The anatomy of a DQG certificate for thionyl fluoride (SOF₂) with S–F1 at 2.3 Å, (4e, 4o)

The model geometry is Cs, with these bond lengths in Å: each S–F 1.62; S–O 1.44. Angles: F1–S–F2 93°, F1–S–O 107°. From there S–F1 is set to 2.3 Å, the pieces moving rigidly. H is the Coulomb Hamiltonian of 4 electrons in the 4 natural orbitals of a singlet CASSCF/def2-SVP solution, with 19 inner orbitals kept full. This finite model is defined by its integrals in double precision, and its lower bounds say nothing about the continuum.

Orbitals (main atomic weights):
1: σ(S–F2); F2 2p 71%, S 3p 19%
2: σ(S–F1); F1 2p 63%, S 3p 19%
3: σ*(S–F1); S 3p 44%, F1 2p 34%
4: σ*(S–F2); S 3p 46%, F2 2p 19%, non-valence 19%

The determinant Φ with occupations |2200⟩ lies at −670.6981 hartree. E is H's lowest singlet eigenvalue, in millihartree (mEh) from there, and −E will be called the correlation energy. Which spin and symmetry blocks of the D, Q and G conditions carry the lower bound, and which squares hold its slack?

Energy bounds are rounded outwards (lower ones down, upper ones up). The gaps and percentages that follow come from the printed numbers, except the channels' shares in Φ and Ψ, which are rounded to add up to 100%.

⟨H⟩ is linear in the one- and two-electron density matrices (the moments), so its minimum under conditions that every state obeys is a lower bound, here certified in interval arithmetic. The minimizing moments are called the optimum. With annihilators a, occupations n = a†a and their total N, ⟨B†B⟩ ≥ 0 for any linear combination B of monomials aa (D), a†a† (Q) or a†a (G). For aaa (T1) or a†aa (T2), the three-electron terms cancel in ⟨B†B + BB†⟩ ≥ 0. T2′ is ⟨B†B + CC†⟩ ≥ 0, where C is of type a†aa and B adds single annihilators to it. The moments are spin-invariant, and obey the sum rules ⟨X(N − 4)⟩ = ⟨XS_z⟩ = 0 for X = 1 or a†a. So the 4 electrons form 3 singlet and 3 triplet pairs, as do the 4 holes. The singlet operators are P(p,q) = (a_p↑a_q↓ + a_q↑a_p↓)/√2, P(p,p) = a_p↑a_p↓ and C(p,q) = (a†_p↑a_q↑ + a†_p↓a_q↓)/√2, and the triplets are represented by R(p,q) = a_p↑a_q↑ and M(p,q) = a†_p↑a_q↓. Each condition thus splits into a singlet and a triplet channel, which are matrices with a row for each operator.

Full CI (20 singlet functions) gives a state Ψ with the leading weights |2200⟩ 0.8511, |2020⟩ 0.1352, |0202⟩ 0.0115, |0022⟩ 0.0018, |0211⟩ 0.0002 and occupations 1.973, 1.726, 0.274, 0.027. Ψ proves E ≤ −111.6839 and is numerically exact, so a lower bound's gap to that is its own slack. DQG gives E ≥ −111.979 in 0.04 s, a gap of 0.2951 mEh, or 0.26% of the correlation energy.

The multipliers found write H − L = Σ w B†B, with L the bound and w ≥ 0 in mEh, up to the sum rules and the spin average. So in Φ the squares add up to −L = 111.979 mEh. These are the largest, with the leading terms of each normalized B (all such details are uncertified).
block | terms of B that annihilate Φ | its other terms | w | ⟨B†B⟩ in Φ | product
G singlet | 0.67 C(2,3) − 0.57 C(1,4) − 0.22 C(4,4) + … | 0.27 C(3,2) + 0.18 C(2,2) − 0.18 C(1,1) − 0.07 C(4,1) + … | 601 | 0.081 | 48.7
G triplet | 0.73 M(2,3) + 0.49 M(3,3) − 0.28 M(2,2) + … | −0.29 M(3,2) + … | 339 | 0.087 | 29.5
G singlet | 0.69 C(1,4) + 0.35 C(3,3) − 0.35 C(4,4) + … | −0.34 C(1,1) + 0.34 C(2,2) + 0.08 C(4,1) + 0.07 C(3,2) + … | 1536 | 0.010 | 15.4
G triplet | 0.87 M(1,4) + 0.26 M(3,3) − 0.25 M(4,4) + … | −0.10 M(4,1) + … | 897 | 0.011 | 9.87
That is 92% of the sum.

In Ψ they add up to the gap, and the bound would be exact if every B annihilated Ψ. These are the largest there.
block | terms of B that annihilate Φ | its other terms | w | ⟨B†B⟩ in Ψ | product
G triplet | 0.87 M(1,4) + 0.26 M(3,3) − 0.25 M(4,4) + … | −0.10 M(4,1) + … | 897 | 0.000084 | 0.0753
G singlet | 0.67 C(2,3) − 0.57 C(1,4) − 0.22 C(4,4) + … | 0.27 C(3,2) + 0.18 C(2,2) − 0.18 C(1,1) − 0.07 C(4,1) + … | 601 | 0.000088 | 0.0529
D singlet | 0.66 P(3,4) + 0.56 P(4,4) + 0.36 P(3,3) + … | 0.15 P(2,2) + 0.06 P(1,1) + … | 43.0 | 0.00083 | 0.0357
Q singlet | 0.92 P†(1,1) − 0.38 P†(1,4) + … | 0.11 P†(4,4) + 0.02 P†(3,3) + … | 172 | 0.00014 | 0.0241
That is 64% of the sum.

Each channel's share of those two sums, over all its squares before rounding, and the bound without it:
channel | rows | in Φ | in Ψ | E ≥ without it | factor on the gap
D singlet | 10 | 1% | 19% | −112.714 | ×3.49
D triplet | 6 | < 1% | 2% | −111.979 | ×1.00
Q singlet | 10 | 4% | 13% | −112.082 | ×1.35
Q triplet | 6 | < 1% | 2% | −111.979 | ×1.00
G singlet | 16 | 60% | 29% | −126.05 | ×48.7
G triplet | 16 | 35% | 35% | −112.722 | ×3.52

Without the G singlet, the optimum violates G, for example on orbitals 1 [σ(S–F2)], 2 [σ(S–F1)], 3 [σ*(S–F1)] and 4 [σ*(S–F2)]. Take B₁ = a†₃↑a₂↑, B₂ = a†₂↓a₃↓ and B₃ = a†₁↑a₄↑.
rounded mean of | Ψ | optimum
B₁†B₁ = n₂↑(1−n₃↑) = n₂↑ − n₂↑n₃↑ | 0.863 | 0.861
B₂†B₂ = (1−n₂↓)n₃↓ = n₃↓ − n₂↓n₃↓ | 0.137 | 0.139
B₃†B₃ = (1−n₁↑)n₄↑ = n₄↑ − n₁↑n₄↑ | 0.013 | 0.021
B₁†B₂ = a†₂↑a₃↑a†₂↓a₃↓ = a†₂↑a†₂↓a₃↓a₃↑ | −0.344 | −0.346
B₁†B₃ = a†₂↑a₃↑a†₁↑a₄↑ = −a†₁↑a†₂↑a₄↑a₃↑ | 0.002 | 0.123
B₂†B₃ = a†₃↓a₂↓a†₁↑a₄↑ = −a†₁↑a†₃↓a₄↑a₂↓ | −0.001 | 0.017
For B = B₁ + 2B₂ − 2B₃, the last column gives ⟨B†B⟩ = 0.861 + 4×0.139 + 4×0.021 − 4×0.346 − 4×0.123 − 8×0.017 = −0.511, against 0.087 in Ψ.

Without the G triplet, the optimum violates G, for example on orbitals 1 [σ(S–F2)], 2 [σ(S–F1)], 3 [σ*(S–F1)] and 4 [σ*(S–F2)]. Take B₁ = a†₄↑a₁↓, B₂ = a†₃↑a₂↓ and B₃ = a†₁↑a₄↓.
rounded mean of | Ψ | optimum
B₁†B₁ = n₁↓(1−n₄↑) = n₁↓ − n₁↓n₄↑ | 0.9863 | 0.9859
B₂†B₂ = n₂↓(1−n₃↑) = n₂↓ − n₂↓n₃↑ | 0.8628 | 0.8621
B₃†B₃ = (1−n₁↑)n₄↓ = n₄↓ − n₁↑n₄↓ | 0.0134 | 0.0138
B₁†B₂ = a†₁↓a₄↑a†₃↑a₂↓ = −a†₁↓a†₃↑a₄↑a₂↓ | −0.0026 | −0.0181
B₁†B₃ = a†₁↓a₄↑a†₁↑a₄↓ = −a†₁↑a†₁↓a₄↓a₄↑ | 0.1145 | 0.1165
B₂†B₃ = a†₂↓a₃↑a†₁↑a₄↓ = −a†₁↑a†₂↓a₄↓a₃↑ | −0.0052 | −0.0533
For B = 2B₁ − B₂ − 14B₃, the last column gives ⟨B†B⟩ = 4×0.9859 + 0.8621 + 196×0.0138 + 4×0.0181 − 56×0.1165 − 28×0.0533 = −0.4335, against 0.8872 in Ψ.

Without the D singlet, the optimum violates D, for example on orbitals 2 [σ(S–F1)], 3 [σ*(S–F1)] and 4 [σ*(S–F2)]. Take B₁ = a₂↓a₂↑, B₂ = a₃↓a₃↑ and B₃ = a₄↓a₄↑.
rounded mean of | Ψ | optimum
B₁†B₁ = n₂↑n₂↓ | 0.863 | 0.862
B₂†B₂ = n₃↑n₃↓ | 0.137 | 0.138
B₃†B₃ = n₄↑n₄↓ | 0.013 | 0.014
B₁†B₂ = a†₂↑a†₂↓a₃↓a₃↑ | −0.344 | −0.345
B₁†B₃ = a†₂↑a†₂↓a₄↓a₄↑ | 0.000 | −0.004
B₂†B₃ = a†₃↑a†₃↓a₄↓a₄↑ | 0.000 | −0.033
For B = B₁ + 2B₂ + 2B₃, the last column gives ⟨B†B⟩ = 0.862 + 4×0.138 + 4×0.014 − 4×0.345 − 4×0.004 − 8×0.033 = −0.190, against 0.087 in Ψ.

Without the Q singlet, the optimum violates Q, for example on orbitals 1 [σ(S–F2)], 2 [σ(S–F1)] and 3 [σ*(S–F1)]. Take B₁ = a†₃↑a†₃↓, B₂ = a†₂↑a†₂↓ and B₃ = a†₁↑a†₁↓.
rounded mean of | Ψ | optimum
B₁†B₁ = (1−n₃↑)(1−n₃↓) = 1 − n₃↑ − n₃↓ + n₃↑n₃↓ | 0.863 | 0.863
B₂†B₂ = (1−n₂↑)(1−n₂↓) = 1 − n₂↑ − n₂↓ + n₂↑n₂↓ | 0.137 | 0.137
B₃†B₃ = (1−n₁↑)(1−n₁↓) = 1 − n₁↑ − n₁↓ + n₁↑n₁↓ | 0.014 | 0.014
B₁†B₂ = a₃↓a₃↑a†₂↑a†₂↓ = a†₂↑a†₂↓a₃↓a₃↑ | −0.344 | −0.344
B₁†B₃ = a₃↓a₃↑a†₁↑a†₁↓ = a†₁↑a†₁↓a₃↓a₃↑ | −0.002 | −0.002
B₂†B₃ = a₂↓a₂↑a†₁↑a†₁↓ = a†₁↑a†₁↓a₂↓a₂↑ | 0.001 | −0.036
For B = B₁ + 2B₂ + 2B₃, the last column gives ⟨B†B⟩ = 0.863 + 4×0.137 + 4×0.014 − 4×0.344 − 4×0.002 − 8×0.036 = −0.205, against 0.091 in Ψ.

Adding three-index channels to DQG, one at a time:
added | rows | E ≥ | gap closed | seconds
T1 doublet | 20 | −111.7452 | 79% | 0.05
T1 quartet | 4 | −111.979 | 0% | 0.04
T2′ doublet | 68 | −111.6840 | 99.97% | 0.1
T2′ quartet | 24 | −111.7452 | 79% | 0.04
all four | 116 | −111.6840 | 99.97% | 0.1